The saturation field of the spin-1 XX chain with biquadratic exchange

Each site n ∈ ℤ has a spin Sₙ of length 1 (ħ = 1), and

H = H₀ − h Sᶻ_total, with H₀ = Σₙ [SˣₙSˣₙ₊₁ + SʸₙSʸₙ₊₁ − 0.5 (Sₙ·Sₙ₊₁)²].

Bracket h_sat, the least h at which the polarized state is a ground state.

Bounds and percentage ranges are rounded outwards (lower ends down, upper ends up). Excesses come from the printed numbers.

The polarized state has ⟨H₀⟩ = −0.5 per site. A magnon (one spin lowered by a step) of momentum k costs h + T(k), with T(k) = 2 cos k.

With u = cos k, h + T = h + 2u. This is h + 2 at k = 0 and h − 2 at k = π. Over all k, the largest root in h occurs at k = π. Below it a magnon lowers the energy, so h_sat ≥ h₁ = 2, where h + T = 2(u + 1).

N magnons that change H₀ by E prove h_sat ≥ −E/N. A site named twice is lowered twice. On Bloch sums of the magnon pairs S₁S₁, S₁S₂, S₁S₃ and S₁S₄ with momentum 0, H₀ changes by [[−2, 3, 0, 0], [3, −0.5, 2, 0], [0, 2, 0, 2], [0, 0, 2, 0]], with lowest level at most −4.7686, so h_sat ≥ 2.3843, above h₁. Each row below limits the span from the first magnon to the last, in sites, which cramps the larger N.

N | greatest span | states | momentum | mean span | h_sat ≥ | above h₁?
2 | 48 | 49 | 0 | 0.8 | 2.3975 | yes
3 | 24 | 324 | π | 4.6 | 2.2929 | yes
4 | 12 | 430 | 0 | 6.7 | 2.3744 | yes
5 | 8 | 378 | π | 5.9 | 2.2639 | yes
6 | 6 | 216 | 0 | 5.2 | 2.0231 | yes

The two magnons favour S₁S₁ (45%), S₁S₂ (39%) and S₁S₃ (11%), with the rest spread over other configurations.

From above, H is the sum of the translates of

K = Sˣ₁Sˣ₂ + Sʸ₁Sʸ₂ − (1/2) (S₁·S₂)² − h[(1/2) (Sᶻ₁ + Sᶻ₂)],

whose polarized state lies below all its states with 1, 2, 3 and 4 magnons beyond h ≈ 2.000, 2.886001, 0.667 and 0.000, so h_sat ≤ 2.88601. Longer runs of sites, and added terms that cancel between translates, give these upper bounds:

cluster | equal shares | best terms added | excess over 2.3975 | time
S₁S₂ | 2.88601 | 2.88601 | 20% | 0.03 s
S₁S₂S₃ | 2.901 | 2.631 | 9.7% | 0.06 s
S₁…S₄ | 2.847 | 2.522 | 5.2% | 0.09 s
S₁…S₅ | 2.790 | 2.467 | 2.9% | 0.3 s

So 2.3975 ≤ h_sat ≤ 2.467, which exceeds h₁ by 19.8 to 23.4%. The lower bound comes from the row with N = 2 and greatest span 48, and the upper from the row S₁…S₅, by separate certificates that are not printed.

With coupling g on (Sₙ·Sₙ₊₁)², and 2, 3 and 4 magnons kept within spans of only 32, 16 and 10 sites, which can understate or hide their binding:

g | h₁ | reached at | from 2 to 4 magnons | best upper bound on S₁…S₅
−0.25 | 2 | k = π | 2.0202 (N = 2) | 2.0640
−0.75 | 2 | k = π | 2.9229 (N = 2) | 2.9685
−1 | 2 | k = π | 3.4932 (N = 2) | 3.5230
−1.5 | 2 | k = π | 4.6844 (N = 2) | 4.6990
−2 | 2 | k = π | 5.9032 (N = 2) | 5.9117